Ground-state conditions that use the Hamiltonian: 6 electrons in 5 orbitals of methanethiol with its H3–C–S–H6 dihedral at 120°

Methanethiol (CH₄S, SMILES CS), turned about its C–S bond so that the dihedral H3–C–S–H6 is 120° (from 61°). Bond lengths in Å: C–S 1.82; C–H5 1.09. We keep 6 electrons in 5 delocalized RHF/6-31G* orbitals, named by their main parts, and freeze the other 20. Filled in the mean field: 1 = σ(C–S) + σ(C–H5), 2 = σ(C–S) − σ(C–H5), 3 = p(S). Empty: 4 = σ*(C–S), 5 = σ*(C–H5).

H = Σ h_pq E_pq + ½ Σ (pq|rs)(E_pq E_rs − δ_qr E_ps), where E_pq = a_p†a_q + b_p†b_q, and a and b annihilate up and down electrons. Our bounds are for this finite model, defined by these rounded integrals, with h_pq = h_qp, (pq|rs) = (qp|rs) = (rs|pq) and all others zero. Repulsion integrals under 15 were replaced by their mean field. All energies are in millihartree.
h11 = −2843, h22 = −2549, h33 = −2037, h44 = −2048, h55 = −1700, h12 = −118, h13 = 18, h14 = −122, h15 = −159, h23 = 38, h24 = 4, h25 = 83, h34 = −17, h35 = −16, h45 = −38
(11|11) = 573, (11|22) = 497, (11|33) = 318, (11|44) = 471, (11|55) = 518, (22|22) = 490, (22|33) = 312, (22|44) = 442, (22|55) = 489, (33|33) = 454, (33|44) = 364, (33|55) = 239, (44|44) = 498, (44|55) = 391, (55|55) = 632
(12|12) = 130, (13|13) = 17, (14|14) = 76, (15|15) = 77, (23|23) = 23, (24|24) = 72, (25|25) = 88, (34|34) = 19, (45|45) = 21
(11|12) = −18, (11|14) = 79, (11|15) = 50, (11|23) = −34, (11|24) = 33, (11|25) = −17, (11|45) = 24, (22|13) = 18, (22|14) = 42, (22|15) = 23, (22|23) = −19, (22|24) = 38, (22|25) = −27, (33|12) = 68, (33|13) = −22, (33|14) = −38, (33|15) = 16, (33|23) = 24, (33|24) = −62, (33|35) = 16, (44|12) = 65, (44|14) = 49, (44|15) = 63, (44|24) = 15, (44|25) = −58, (55|12) = −122, (55|13) = 35, (55|14) = 76, (55|23) = −52, (55|24) = 80, (55|35) = −21
(12|13) = −25, (12|14) = −16, (12|15) = 23, (12|23) = 32, (12|24) = −36, (12|25) = −31, (14|15) = 33, (14|24) = 53, (14|25) = −24, (15|25) = −68, (15|35) = 17, (23|24) = −17, (24|25) = −22, (25|35) = −19, (25|45) = 21

We want to raise a lower bound on the energy E of the lowest singlet by using that it is an eigenstate, and not just any state. The variational 2-RDM (two-electron reduced density matrix) lower bound, or bootstrap, is a semidefinite program. Its unknowns are the one- and two-body moments (expectation values), and it minimizes ⟨H⟩ under conditions that the true state meets. The moments that it finds, the minimizer, need not be those of any state. They can be taken real, and averaged over spin rotations. They obey the sum rules ⟨N⟩ = 6, ⟨E_pq N⟩ = 6⟨E_pq⟩ and ⟨S²⟩ = 0, with ⟨b_p†a_q S₊⟩ = 0 since S₊ = Σ a_p†b_p annihilates a singlet. The usual conditions are ⟨O†O⟩ ≥ 0 for every O that removes two electrons (the P condition), adds two (Q) or moves one (G), and each splits into a singlet and a triplet block by the spin of O. We first tried the removal, attachment and spin-flip conditions below on top of P, Q and G, with thresholds just under the exact ones, but together they closed under 1% of the gap. So, to give them more to do, we start with P and Q alone. At each step we try further conditions, going on to larger ones, up to a limit, if none gains much. We shortlist them by their results, and from that list keep the cheapest that gains at least two thirds as much as the best.

For orbital 1, say, α1 = a1†a1, β1 = b1†b1, α1′ = 1 − α1, n1 = E11, m1 = 2 − n1, S1 is its spin, and z1, s1 and d1 project on zero, single and double occupation. A configuration lists the number of electrons in each orbital. The upper bound comes from a trial state, here the lowest singlet eigenvector, at −9202.187. Its main configurations, with their weights rounded down, are 22200 98.1%, 11202 0.32%, 11220 0.32%, 20220 0.30%, 20202 0.27%, 02220 0.21%. Numbers are computed in floating point unless they are called proved. Proved bounds are rounded outwards. Unproved energies and gains can be off by 1 in their last digit, as we round them so that they add up. Working uses the printed numbers, an expectation value given without working uses the unrounded moments, and a 0 may be a small number rounded.

If O takes the state into sectors whose energies are all at least E + Δ, then ⟨O†[H, O]⟩ ≥ Δ⟨O†O⟩. With O a combination of single annihilators (removal) or creators (attachment), this is a matrix condition on the two-body moments, as in the extended Koopmans theorem. For spin flips, O is a combination of the a_p†b_q, and we add the same inequality for O†, which cancels the three-body terms.

We need proved thresholds Δ. The trial state proves E ≤ −9202.186, and P, Q and G prove these bounds on the neighbouring sectors, all rounded outwards.
Removing an electron gives a doublet, at least −8853.383. So removal energies are at least −8853.383 − (−9202.186) ≥ 348.
Adding an electron gives a doublet, at least −8865.431. So attachment energies are at least −8865.431 − (−9202.186) ≥ 336.
Flipping a spin gives a triplet, at least −8889.279. So spin-flip energies are at least −8889.279 − (−9202.186) ≥ 312.

Step 1. P and Q give −9229.289, which leaves a gap of 27.102. We show a few of the moments, rounded, in units of 10⁻³. We mostly pick ones that differ a lot from the trial state's, or that a test below depends on.
moment | meaning | trial state | minimizer
d5 | σ*(C–H5) doubly occupied | 8 | 21
m1m2 | holes in orbital 1 times holes in orbital 2 | 7 | 65
n4n5 | electrons in σ*(C–S) times electrons in σ*(C–H5) | 2 | 59
S4·S5 | spin correlation of σ*(C–S) and σ*(C–H5) | −1 | 6
E41E52 | electrons from orbital 1 to σ*(C–S) and from orbital 2 to σ*(C–H5) | 36 | 405
E51E42 | electrons from orbital 1 to σ*(C–H5) and from orbital 2 to σ*(C–S) | −11 | −351
E51E52 | electrons from orbital 1 to σ*(C–H5) and from orbital 2 to σ*(C–H5) | 81 | 122
Against the trial state, the minimizer changes the terms of H that move no electrons by +22.04. Among the others, it saves most on moving two electrons from orbitals 1 and 2 to σ*(C–S) and σ*(C–H5) (−17.72), then two electrons from orbitals 1 and 2 to σ*(C–H5) (−5.70), then a pair from orbital 1 to σ*(C–S) (−5.39).
With K = n4 + n5 electrons excited, ⟨K(K − 1)⟩/⟨K⟩ would be 1 for double excitations alone. It is 1.02 in the trial state and 2.98 in the minimizer, whose excitations come in larger bunches.

The largest Δ at which each condition holds in the trial state is 364 for removal, 345 for attachment and 327 for spin flips, and in the minimizer 366, 305 and 235. That leaves out the eigenvectors of the right-hand side's matrix with eigenvalues under 0.0001.

At each step we search separately for broken removal, attachment and spin-flip inequalities, and reserve up to two numbered tests for them in this step, and up to one in each later step, even if other kinds of test promise more. To find the other numbered tests, we scan thousands of simple inequalities at the minimizer, and pick a few that it breaks, favouring short ones with a large estimated gain. For contrast, we sometimes add one that it meets.

(1) This tests the energy of adding an electron to orbitals 1, 2 and 4, with O = −a1† − a2† + a4†. We write out the commutator's largest terms, with the moments as plain numbers, and add the others last.
⟨O†[H, O]⟩ = ⟨338 + 399.75 m1n4 + 382 m2n4 − 377 m1m2 − 746.5 m1 − 624 m2 − 136.5 E41E42 + …⟩ = 338 + 399.75(0.0655) + 382(0.0663) − 377(0.0652) − 746.5(0.0328) − 624(0.0332) − 136.5(−0.128) + (−14.96) ≈ 322.24
⟨O†O⟩ = ⟨1 + ½ m1 + ½ m2 − ½ n4 − E21 + E41 + E42⟩ = 1.0323
With Δ = 336, ⟨O†[H, O]⟩ − Δ⟨O†O⟩ = 322.24 − 336(1.0323) ≈ −24.61, which is impossible. The trial state gives 10.26. Mixing in 24.61/34.87 ≈ 71% of the trial state would repair it, so alone it can close at most that much of the gap.

(2) W = S3·S5 − S4·S5 vanishes unless σ*(C–H5) has an unpaired electron. If only orbital 3 has one too, W ≥ −¾, and if only 4 has, W ≥ −¼. If both have, W is 0 in the quartet and ±½√3 in the doublets. So, rounding down, W ≥ −⅞ s5.
⟨⅞ s5 + S3·S5 − S4·S5⟩ = ⅞(−8) + 0 − 6 = −13, which is impossible. The trial state gives 2.3. So alone it can close at most 13/15.3 ≈ 85% of the gap.

A condition's cost is its number of Lagrange multipliers: one for an equation or inequality, and r(r + 1)/2 for each spin block with r rows, which makes 1000 for P, Q and G. Its least eigenvalue is that of its matrix at the current minimizer, in the moments' units, with a row for each distinct product of operators. Its gain is the rise in the bound when we add it and solve again.
condition | cost | least eigenvalue | gain
(2) alone | 1 | – | 1.016
(1) alone | 1 | – | 0.817
removal energies ≥ 348 | 15 | – | 0.000
attachment energies ≥ 336 | 15 | – | 0.827
triplet G | 325 | −9.8 | 1.562
singlet G | 325 | −115 | 22.749
spin-flip energies ≥ 312 | 325 | – | 0.937
We keep singlet G, and the gap falls to 4.353.

Step 2. The unit is now 10⁻⁴.
moment | meaning | trial state | minimizer
d5 | σ*(C–H5) doubly occupied | 82 | 103
m1m2 | holes in orbital 1 times holes in orbital 2 | 72 | 310
n4n5 | electrons in σ*(C–S) times electrons in σ*(C–H5) | 19 | 324
E41E51 | electrons from orbital 1 to σ*(C–S) and from orbital 1 to σ*(C–H5) | −394 | −1001
E51E42 | electrons from orbital 1 to σ*(C–H5) and from orbital 2 to σ*(C–S) | −107 | 695
⟨K(K − 1)⟩/⟨K⟩ is 2.51, against 1.02 in the trial state.

(3) This tests the energy of flipping a spin in σ*(C–S) and σ*(C–H5), with O = a4†b4 + a5†b5.
⟨[O†, [H, O]]⟩ = ⟨−32 E51E42 + 32 E41E52 + (544/3) E51E25 − (424/3) E41E24 + (272/3) E21n5 − 88 E51E14 + 64 E52E14 + …⟩ = −32(0.0695) + 32(−0.0362) + (544/3)(−0.0041) − (424/3)(0.0045) + (272/3)(0.0038) − 88(0.0038) + 64(−0.0052) + 1.14 ≈ −3.94
⟨O†O + OO†⟩ = ⟨n4 + n5 − 2 d4 − 2 d5 + (8/3) S4·S5⟩ = −0.0035
With Δ = 312, ⟨[O†, [H, O]]⟩ − Δ⟨O†O + OO†⟩ = −3.94 − 312(−0.0035) ≈ −2.85, which is impossible. The trial state gives 0.62. So alone it can close at most 2.85/3.47 ≈ 82% of the gap.

(4) The spin of σ*(C–H5) can't pair fully with p(S) and σ*(C–S) at once. They have spin j ≤ 1, and its product with a spin ½ is at least −(j + 1)/2. So S5·(S3 + S4) ≥ −s5.
⟨s5 + S3·S5 + S4·S5⟩ = 2 + 0 + (−15) = −13, which is impossible. The trial state gives 5.8. So alone it can close at most 13/18.8 ≈ 69% of the gap.

We can ask that a few orbitals have a positive reduced density matrix, with only the electron numbers and spins that the other orbitals can complete. Its higher moments are new unknowns, shared with any other condition on those orbitals. The stability condition is ⟨[O†, [H, O]]⟩ ≥ 0 for every combination O of the E_pq, which keeps N and S and so can't lower the energy. A density matrix has a row for each allowed state. Higher moments are chosen to make the least eigenvalue as large as possible, even where kept conditions share them.
To search for good orbitals for a type of condition, we estimate the gains of many choices, solve with up to three of the most promising, and list the best. Other candidates may just take the orbitals of a numbered test. In all we solve with 11 conditions, and list 9.
condition | cost | least eigenvalue | gain
(3) alone | 1 | – | 0.629
(4) alone | 1 | – | 0.237
density matrix of {1,2} | 15 | −2.3 | 0.290
removal energies ≥ 348 | 15 | – | 0.000
attachment energies ≥ 336 | 15 | – | 0.000
(4) for every choice of orbitals | 30 | – | 0.288
stability condition | 325 | – | 0.000
triplet G | 325 | −137 | 3.302
spin-flip energies ≥ 312 | 325 | – | 0.659
The last addition has cut the gain of attachment energies ≥ 336 from 0.827 to 0.000. We keep triplet G, and the gap falls to 1.051.

Step 3. The unit is now 10⁻⁵.
moment | meaning | trial state | minimizer
d5 | σ*(C–H5) doubly occupied | 822 | 905
m1n4 | holes in orbital 1 times electrons in σ*(C–S) | 1736 | 2145
n4n5 | electrons in σ*(C–S) times electrons in σ*(C–H5) | 190 | 593
E41² | a pair from orbital 1 to σ*(C–S) | −9301 | −10556
E21E54 | electrons from orbital 1 to orbital 2 and from σ*(C–S) to σ*(C–H5) | −304 | −491
⟨K(K − 1)⟩/⟨K⟩ is 1.27, against 1.02 in the trial state.

(5) Let T = S1 + S2 + S3, the spin of orbitals 1, 2 and 3, and X = s1 − s2 − s3. If just 1 is singly occupied, X = 1 and a spin is left over, so T² ≥ ¾. Otherwise X ≤ 0. So T² ≥ ¾X.
⟨T² − ¾X⟩ = ⟨(3/2) s2 + (3/2) s3 + 2 S1·S2 + 2 S1·S3 + 2 S2·S3⟩ = (3/2)(626) + (3/2)(67) + 2(−459) + 2(−35) + 2(−16) = 19.5, so it holds. The trial state gives 97.

Erdahl's T2 condition is ⟨O†O + OO†⟩ ≥ 0 for any sum O of products of a creator followed by two annihilators. The three-body terms cancel.
(6) This tests the amplitude for moving two electrons from orbital 2 and σ*(C–S) to orbital 1 and σ*(C–H5) with the T2 operators u = b5†a1a5, v = b5†a2a4 and w = b4†a2a5, writing (u,v) for ⟨u†v + vu†⟩.
(u,u) = ⟨α1α5β5′ + α1′α5′β5⟩ = ⟨α5 − α1′α5 + α1′β5 − α5β5⟩ = 937 − 443 + 445 − 905 = 34
(v,v) = ⟨α2α4β5′ + α2′α4′β5⟩ = ⟨α4 − α2′α4 + α2′β5 − α4β5⟩ = 1009 − 545 + 544 − 164 = 844
(w,w) = ⟨α2β4′α5 + α2′β4α5′⟩ = ⟨α5 + α2′β4 − α2′α5 − β4α5⟩ = 937 + 554 − 549 − 164 = 778
(u,v) = ⟨a1†a5†a4a2⟩ = 264
(u,w) = ⟨−a2†b5†b4a1⟩ = 89
(v,w) = ⟨−a5†b5†b4a4⟩ = −150
For O = 6u − 2v − w, (O,O) = 36(34) + 4(844) + 778 − 24(264) − 12(89) + 4(−150) = −2626, which is impossible. The trial state gives 390.

We solve with 7 conditions, and list 5.
condition | cost | least eigenvalue | gain
(6) with any coefficients | 6 | −63 | 0.297
density matrix of {4,5} | 15 | −0.59 | 0.001
attachment energies ≥ 336 | 15 | – | 0.000
removal energies ≥ 348 | 15 | – | 0.000
spin-flip energies ≥ 312 | 325 | – | 0.000
We keep (6) with any coefficients, and the gap falls to 0.754.

Step 4. The unit is now 10⁻⁴.
moment | meaning | trial state | minimizer
z1 | orbital 1 empty | 45 | 55
m1m2 | holes in orbital 1 times holes in orbital 2 | 72 | 92
m1n4 | holes in orbital 1 times electrons in σ*(C–S) | 174 | 207
n4n5 | electrons in σ*(C–S) times electrons in σ*(C–H5) | 19 | 63
E41² | a pair from orbital 1 to σ*(C–S) | −930 | −1068
Against the trial state, the minimizer changes the terms of H that move no electrons by +0.77. Among the others, it saves most on moving a pair from orbital 1 to σ*(C–S) (−1.05).
⟨K(K − 1)⟩/⟨K⟩ is 1.26, against 1.02 in the trial state.

(7) This tests the amplitude for moving an electron from orbital 1 to orbital 2 with the T2 operators u = b1†a2a4, v = b1†a1a4, w = b1†a1a5 and x = b2†a1a4.
(u,u) = ⟨β1′α2α4 + β1α2′α4′⟩ = ⟨α2′ − β1′α2′ + β1′α4 − α2′α4⟩ = 99 − 37 + 51 − 55 = 58
(v,v) = ⟨α1β1′α4 + α1′β1α4′⟩ = ⟨α1′ − α1′β1′ − α1′α4 + β1′α4⟩ = 84 − 55 − 53 + 51 = 27
(w,w) = ⟨α1β1′α5 + α1′β1α5′⟩ = ⟨α1′ − α1′β1′ − α1′α5 + β1′α5⟩ = 84 − 55 − 43 + 45 = 31
(x,x) = ⟨α1β2′α4 + α1′β2α4′⟩ = ⟨α1′ − α1′β2′ − α1′α4 + β2′α4⟩ = 84 − 37 − 53 + 56 = 50
(u,v) = ⟨−a2†a1 + a2†a1β1′ + a2†a1α4⟩ = −(−3) + (−3) + (−40) = −40
(u,w) = ⟨a1†a5†a4a2⟩ = 25
(u,x) = ⟨−a2†b2†b1a1⟩ = −44
(v,w) = ⟨−a5†a4α1′ + a5†a4β1′⟩ = −20 + 14 = −6
(v,x) = ⟨b2†b1α1′ − b2†b1α4⟩ = −3 − (−36) = 33
(w,x) = ⟨−a5†b2†b1a4⟩ = 6
For O = 5u + 4v − 3w + 2x, (O,O) = 25(58) + 16(27) + 9(31) + 4(50) + 40(−40) − 30(25) + 20(−44) − 24(−6) + 16(33) − 12(6) = −269, which is impossible. The trial state gives 74.

T1 is like T2, but for products of three annihilators. T2′ extends T2 by letting each of its two squares add its own single annihilators, on any of the same orbitals, to O. Braces limit O to some orbitals. Three sets in braces give the orbitals for each of O's three factors.
We solve with 20 conditions, and list 11.
condition | cost | least eigenvalue | gain
(7) with any coefficients | 10 | −4.9 | 0.073
attachment energies ≥ 336 | 15 | – | 0.000
removal energies ≥ 348 | 15 | – | 0.000
density matrix of {1,2} | 15 | 0.12 | 0.000
T1 on {1,4,5} | 37 | −2.5 | 0.013
T2′ on {1,2}†{1}{5} | 58 | −5.7 | 0.039
T1 on {5}{1,2,4}{1,2,5} | 72 | −4.3 | 0.107
density matrix of {1,4,5} | 91 | −0.66 | 0.212
T1 on {1,2}{1,4,5}{1,4,5} | 130 | −6.5 | 0.200
T2 on {1,2}†{1,2}{4,5} | 172 | −10 | 0.260
spin-flip energies ≥ 312 | 325 | – | 0.000
We keep the density matrix of {1,4,5}, and the gap falls to 0.542.

Step 5.
moment | meaning | trial state | minimizer
z1 | orbital 1 empty | 45 | 52
n4n5 | electrons in σ*(C–S) times electrons in σ*(C–H5) | 19 | 65
S1·S2 | spin correlation of orbital 1 and orbital 2 | −49 | −41
E41² | a pair from orbital 1 to σ*(C–S) | −930 | −989
E51E24 | electrons from orbital 1 to σ*(C–H5) and from σ*(C–S) to orbital 2 | 37 | 48
⟨K(K − 1)⟩/⟨K⟩ is 1.25, against 1.02 in the trial state.

(8) This tests the amplitude for moving an electron from orbital 1 to orbital 2 with the T2 operators u = b5†a4a5, v = b1†a1a5, w = b1†a2a5 and x = b1†a1a4.
(u,u) = ⟨α4α5β5′ + α4′α5′β5⟩ = ⟨β5 + α4α5 − α4β5 − α5β5⟩ = 92 + 13 − 19 − 84 = 2
(v,v) = ⟨α1β1′α5 + α1′β1α5′⟩ = ⟨α1′ − α1′β1′ − α1′α5 + β1′α5⟩ = 83 − 52 − 42 + 42 = 31
(w,w) = ⟨β1′α2α5 + β1α2′α5′⟩ = ⟨α2′ − β1′α2′ + β1′α5 − α2′α5⟩ = 100 − 36 + 42 − 55 = 51
(x,x) = ⟨α1β1′α4 + α1′β1α4′⟩ = ⟨α1′ − α1′β1′ − α1′α4 + β1′α4⟩ = 83 − 52 − 50 + 49 = 30
(u,v) = ⟨−a1†b5†b1a4⟩ = −5
(u,w) = ⟨−a2†b5†b1a4⟩ = −10
(u,x) = ⟨a1†b5†b1a5⟩ = 0
(v,w) = ⟨−a2†a1 + a2†a1β1′ + a2†a1α5⟩ = −(−2) + (−1) + 38 = 39
(v,x) = ⟨−a5†a4α1′ + a5†a4β1′⟩ = −20 + 15 = −5
(w,x) = ⟨a2†a5†a4a1⟩ = −14
For O = 7u − 5v + 5w + x, (O,O) = 49(2) + 25(31) + 25(51) + 30 − 70(−5) + 70(−10) + 14(0) − 50(39) − 10(−5) + 10(−14) = −212, which is impossible. The trial state gives 123. So alone it can close at most 212/335 ≈ 63% of the gap.

Doublet or quartet limits O to that spin.
We solve with 19 conditions, and list 11.
condition | cost | least eigenvalue | gain
(8) alone | 1 | – | 0.037
attachment energies ≥ 336 | 15 | – | 0.000
removal energies ≥ 348 | 15 | – | 0.000
density matrix of {1,2} | 15 | 0.20 | 0.000
T2′ on {1,2} | 81 | 0.79 | 0.000
density matrix of {1,2,5} | 91 | −0.57 | 0.207
(8) for every choice of orbitals | 120 | – | 0.037
T2 on {1,2}†{1,2}{4,5} | 172 | −7.6 | 0.148
T1 on {1,2,4,5} | 220 | −5.0 | 0.172
spin-flip energies ≥ 312 | 325 | – | 0.000
quartet T2 on {1,2,3,4,5}†{1,4,5}{2,4,5} | 465 | −6.1 | 0.325
We keep quartet T2 on {1,2,3,4,5}†{1,4,5}{2,4,5}, and the gap falls to 0.217.

How much does the threshold matter? The least spin-flip energy, from the sectors' lowest eigenvalues, is 323.4. We impose the spin-flip condition with several thresholds, valid or not.
Δ | bound at the start | with our other additions
212 | −9229.289 | −9202.404
312 | −9228.352 | −9202.404
331 | −9226.697 | −9202.387
356 | −9215.875 | over 100 above the trial state
426 | over 100 above the trial state | over 100 above the trial state
From Δ = 356 on, a result lies above the trial state's −9202.187. So a threshold that is only guessed can give a false bound.

Our five additions cost 1212. Leaving out each addition in turn would lose 1.334, 0.050, 0.000, 0.014 and 0.325. So (6) with any coefficients could now be dropped. For comparison, P, Q and G leave 1.051 alone, or 0.002 with all of T2′.

For the conditions that we kept, the Lagrange multipliers write H as a constant plus terms with nonnegative expectation values (a sum-of-squares certificate, too long to print). Rounding them and the trial state, checking in exact arithmetic and rounding the result outwards proves −9202.404 ≤ E ≤ −9202.186.
Evaluating the certificate in the trial state shows where the remaining gap is, rounded so as to add up: 0.021 in P, 0.056 in Q, 0.049 in singlet G, 0.010 in triplet G, 0.007 in the density matrix of {1,4,5} and 0.074 in quartet T2 on {1,2,3,4,5}†{1,4,5}{2,4,5}. The other condition has under 0.001.